Six protons and six neutrons in the 0h11/2 shell with pairing and a quadrupole force: bounds on the lowest I = 33, T = 0 level

Six protons and six neutrons occupy one j = 11/2 orbit, a finite basis of 24 states. In MeV,
H = −3 n₀ − 0.92 n₁ − 0.76 n₂ − 0.53 n₃ − 0.27 n₄ + 0.01 n₅ + 0.26 n₆ + 0.44 n₇ + 0.51 n₈ + 0.4 n₉ + 0.05 n₁₀ − 0.6 n₁₁,
where n_J counts the pairs of angular momentum J = 0, …, 11 (isospin 1 for even J, 0 for odd). The pair energies are those of a quadrupole–quadrupole attraction, rounded, with a further 2 MeV of attraction for J = 0. Bound E, the lowest of the two levels with total spin I = 33 and isospin T = 0.

After allowing for any numerical error, bounds are rounded outwards (lower ones down, upper ones up), and the certificate's collected terms down. Gaps and percentages come from the printed numbers.

⟨H⟩ depends only on the mean n_J ≥ 0, so minimizing it under any conditions that every state obeys bounds E from below. There are 12·11/2 = 66 pairs, so E ≥ 66·(−3) = −198. Written as a sum over pairs, T² fixes Y = n₀ + n₂ + n₄ + n₆ + n₈ + n₁₀ at T(T + 1)/2 + 3·12·10/8 = 45. Likewise I² fixes X = 2 n₁ + 6 n₂ + 12 n₃ + 20 n₄ + 30 n₅ + 42 n₆ + 56 n₇ + 72 n₈ + 90 n₉ + 110 n₁₀ + 132 n₁₁ at I(I + 1) + 12·10·j(j + 1) = 1122 + 4290 = 5412. These sum rules give −74.400, at n₀ = 21, n₁₀ = 24 and n₁₁ = 21.

The square of the rank-k multipole operator (k = 2, …, 11) can't be negative. Recoupled into pairs, it is G_k = 12 + 2 Σ R_k(J) n_J ≥ 0, with R_k(J) = −12(−1)^J{11/2 11/2 J; 11/2 11/2 k} (a 6j symbol). The isovector one (k ≥ 1) is G′_k = 36 + 2 (Σ_(J even) − 3 Σ_(J odd)) R_k(J) n_J ≥ 0. The SO(5) quasi-spin Casimir gives n₀ = [(12 − v)(18 − v)/4 + t(t + 1)]/12 at seniority v and reduced isospin t. State counting allows (v, t) = (10, 1) and (12, 0), with n₀ = 1/2 and 0, so n₀ ≤ 1/2.

Of these 22 inequalities the minimum violates 13. Each step imposes the violated one that raises the bound most. Only the closest runners-up are named, and bounds come from the unrounded minima.
1. Imposing n₀ ≤ 1/2 gives E ≥ −29.438, at n₀ = 1/2, n₂ ≈ 21.68, n₁₀ ≈ 22.82 and n₁₁ = 21. In its place, G₅ (which was −43) would give −37.693, G₃ (which was −35) would give −44.452 and G′₃ (which was −72) would give −46.540.
2. G′₃ = 36 − (6006 n₀ − 14994 n₁ + 3198 n₂ − 3018 n₃ − 1058 n₄ + 7350 n₅ − 2730 n₆ + 5166 n₇ + 294 n₈ − 7074 n₉ + 2574 n₁₀ + 6534 n₁₁)/3003 is −53.3 there. Imposing G′₃ ≥ 0 gives E ≥ −24.466, at n₀ = 1/2, n₁ ≈ 7.18, n₂ ≈ 12.71, n₁₀ ≈ 31.79 and n₁₁ ≈ 13.82. In its place, G₃ (which was −16) would give −24.937, G′₁ (which was −87) would give −25.307 and G₁₁ (which was −15) would give −26.150.
3. G′₄ = 36 + (6006 n₀ − 12978 n₁ + 1614 n₂ + 3174 n₃ − 2593 n₄ + 7035 n₅ − 525 n₆ − 4977 n₇ + 2373 n₈ − 999 n₉ − 2871 n₁₀ − 3267 n₁₁)/3003 is −32.6 there. Imposing G′₄ ≥ 0 gives E ≥ −16.388, at n₀ = 1/2, n₁ ≈ 1.76, n₂ ≈ 5.90, n₃ ≈ 11.78, n₁₀ ≈ 38.60 and n₁₁ ≈ 7.46. In its place, G₃ (which was −32) would give −20.005.
4. G₃ = 12 − (6006 n₀ + 4998 n₁ + 3198 n₂ + 1006 n₃ − 1058 n₄ − 2450 n₅ − 2730 n₆ − 1722 n₇ + 294 n₈ + 2358 n₉ + 2574 n₁₀ − 2178 n₁₁)/3003 is −29.8 there. Imposing G₃ ≥ 0 gives E ≥ −12.792, at n₀ = 1/2, n₁ ≈ 0.863, n₂ ≈ 4.62, n₃ ≈ 6.76, n₆ ≈ 12.51, n₁₀ ≈ 27.37 and n₁₁ ≈ 13.38. In its place, G′₅ (which was −17) would give −15.113.
5. G′₂ = 36 + (10010 n₀ − 27510 n₁ + 7562 n₂ − 15990 n₃ + 2690 n₄ + 210 n₅ − 2590 n₆ + 13314 n₇ − 5110 n₈ + 12090 n₉ − 550 n₁₀ − 18150 n₁₁)/5005 is −40.4 there. Imposing G′₂ ≥ 0 gives E ≥ −12.158, at n₀ = 1/2, n₁ ≈ 0.383, n₂ ≈ 10.25, n₄ ≈ 0.284, n₆ ≈ 12.98, n₉ ≈ 5.50, n₁₀ ≈ 20.99 and n₁₁ ≈ 15.11. In its place, G₅ (which was −9.1) would give −12.171.
6. G′₁ = 36 − (286 n₀ − 834 n₁ + 262 n₂ − 714 n₃ + 206 n₄ − 498 n₅ + 118 n₆ − 186 n₇ − 2 n₈ + 222 n₉ − 154 n₁₀ + 726 n₁₁)/143 is −55.3 there. Imposing G′₁ ≥ 0 gives E ≥ −9.165, at n₀ = 1/2, n₂ ≈ 2.842, n₃ ≈ 2.724, n₄ ≈ 7.993, n₅ ≈ 2.605, n₆ ≈ 6.832, n₉ ≈ 4.355, n₁₀ ≈ 26.833 and n₁₁ ≈ 11.316. In its place, G′₅ (which was −5.6) would give −11.551.
7. G₄ = 12 + (6006 n₀ + 4326 n₁ + 1614 n₂ − 1058 n₃ − 2593 n₄ − 2345 n₅ − 525 n₆ + 1659 n₇ + 2373 n₈ + 333 n₉ − 2871 n₁₀ + 1089 n₁₁)/3003 is −17.6 there. Imposing G₄ ≥ 0 gives E ≥ −5.360, at n₀ = 1/2, n₁ ≈ 1.51, n₂ ≈ 5.65, n₅ ≈ 2.43, n₆ ≈ 11.04, n₇ ≈ 2.35, n₈ ≈ 3.71, n₉ ≈ 3.63, n₁₀ ≈ 24.10 and n₁₁ ≈ 11.08. In its place, G′₅ (which was −3.3) would give −8.774.
8. G₅ = 12 − (14586 n₀ + 8466 n₁ − 102 n₂ − 5950 n₃ − 5695 n₄ − 307 n₅ + 4953 n₆ + 4269 n₇ − 2445 n₈ − 5625 n₉ + 4851 n₁₀ − 1089 n₁₁)/7293 is −9.78 there. Imposing G₅ ≥ 0 gives E ≥ −4.386, at n₀ = 1/2, n₁ ≈ 0.343, n₂ ≈ 3.96, n₃ ≈ 2.56, n₄ ≈ 3.75, n₆ ≈ 6.95, n₇ ≈ 3.69, n₈ ≈ 6.79, n₉ ≈ 3.40, n₁₀ ≈ 23.05 and n₁₁ ≈ 11.00.
Now all 22 hold. For a certificate, subtract the conditions with rounded multipliers, collect terms, and give all 66 pairs the lowest coefficient:
H ≥ H − 1.9294 (1/2 − n₀) − 0.133 G′₃ − 0.042885 G′₄ − 0.45249 G₃ − 0.1673 G′₂ − 0.14197 G′₁ − 0.30645 G₄ − 0.13172 G₅ − 0.47932 (Y − 45) − 0.011132 (X − 5412)
≥ 52.69758 − 0.86483 n₀ − 0.86489 n₁ − 0.86486 n₂ − 0.86486 n₃ − 0.86486 n₄ − 0.73574 n₅ − 0.86488 n₆ − 0.86489 n₇ − 0.86489 n₈ − 0.86492 n₉ − 0.86491 n₁₀ − 0.86490 n₁₁
≥ 52.69758 − 66·0.86492 ≥ −4.388. The unrounded certificate, which isn't printed, proves the stronger −4.386.
Leaving out one group at a time, the linear program falls to −21.002 without the G′_k, to −14.761 without the odd-rank G_k, to −8.774 without the even-rank G_k and to −8.252 without seniority.

Trial states in this sector bound E from above. One of greatest G₂, with n_J ≈ 0, 0.15, 1.25, 0.84, 4.01, 1.98, 7.85, 3.44, 12.59, 5.33, 19.30, 9.27, gives E ≤ 4.921. The best I = 33, T = 0 vector in 10 determinants (40 ms), with n_J ≈ 0.50, 0.13, 1.45, 0.81, 3.49, 2.02, 6.93, 3.75, 12.20, 5.94, 20.43, 8.35, gives E ≤ 3.984. The best vector's excess of 8.372 MeV over −4.388 comes from the certificate's terms (multiplier times value in the unrounded state), led by 0.1673·13.6 for G′₂ (27%), 0.45249·2.98 for G₃ (16%), 0.14197·8.90 for G′₁ (15%), 0.30645·3.74 for G₄ (14%) and 0.133·8.17 for G′₃ (13%).

For O of the form a†a†a† (T1) or a†a†a (T2), the three-body terms of O†O + OO† ≥ 0 cancel, which leaves 61 matrix conditions on the n_J, of size ≤ 12. Step 8 violates 32, above all T2 at rank 5/2 and isospin 1/2. That one implies −n₀ − 12 n₁ + 7 n₂ + 16 n₃ + 6 n₄ + 13 n₅ + n₆ + 4 n₇ + 53 n₈ + 22 n₉ − 46 n₁₀ + 19 n₁₁ ≥ 0, where step 8 has −308, and this cut alone gives −2.918. With all 61, a minimum (uncertified) has n_J ≈ 0.50, 0.51, 1.94, 0.93, 3.84, 1.85, 6.78, 2.84, 11.59, 5.33, 20.35, 9.54.
conditions | E ≥ | gap | time
sum rules | −74.400 | 2233% | <1 ms
linear program | −4.386 | 238% | 3 ms
+ T1 | −2.795 | 193% | 30 ms
+ T2 | 1.402 | 74% | 80 ms
Gaps to the upper bound are shares of the 3.51 MeV spread of the pair energies. So 1.402 ≤ E ≤ 3.984 MeV, with the lower bound from the T2 row, whose own certificate isn't printed.

Nearby spins have these numbers of levels, two lower bounds and upper bound.
I | levels | linear program | + T1, T2 | E ≤
28 | 26 | −9.444 | −3.473 | −1.620
29 | 14 | −7.834 | −1.969 | 0.674
30 | 13 | −7.166 | −1.377 | −0.135
31 | 6 | −5.833 | −0.091 | 2.330
32 | 5 | −5.763 | −0.051 | 0.884
33 | 2 | −4.386 | 1.402 | 3.984
34 | 2 | −3.629 | 2.257 | 2.565
36 | 1 | −1.083 | 5.158 | 5.159
A further trial vector, of unrestricted spin, puts the lowest T = 0 level at or below −13.496. Run on all 36 possible spins, listed or not, the linear program leaves I ≤ 21 for it, the least bound among the rest being −13.494 at I = 22. Adding T1 and T2 leaves I = 0, 2, 3, 4, 5, 6 or 8, the least bound among the rest being −13.483 at I = 7.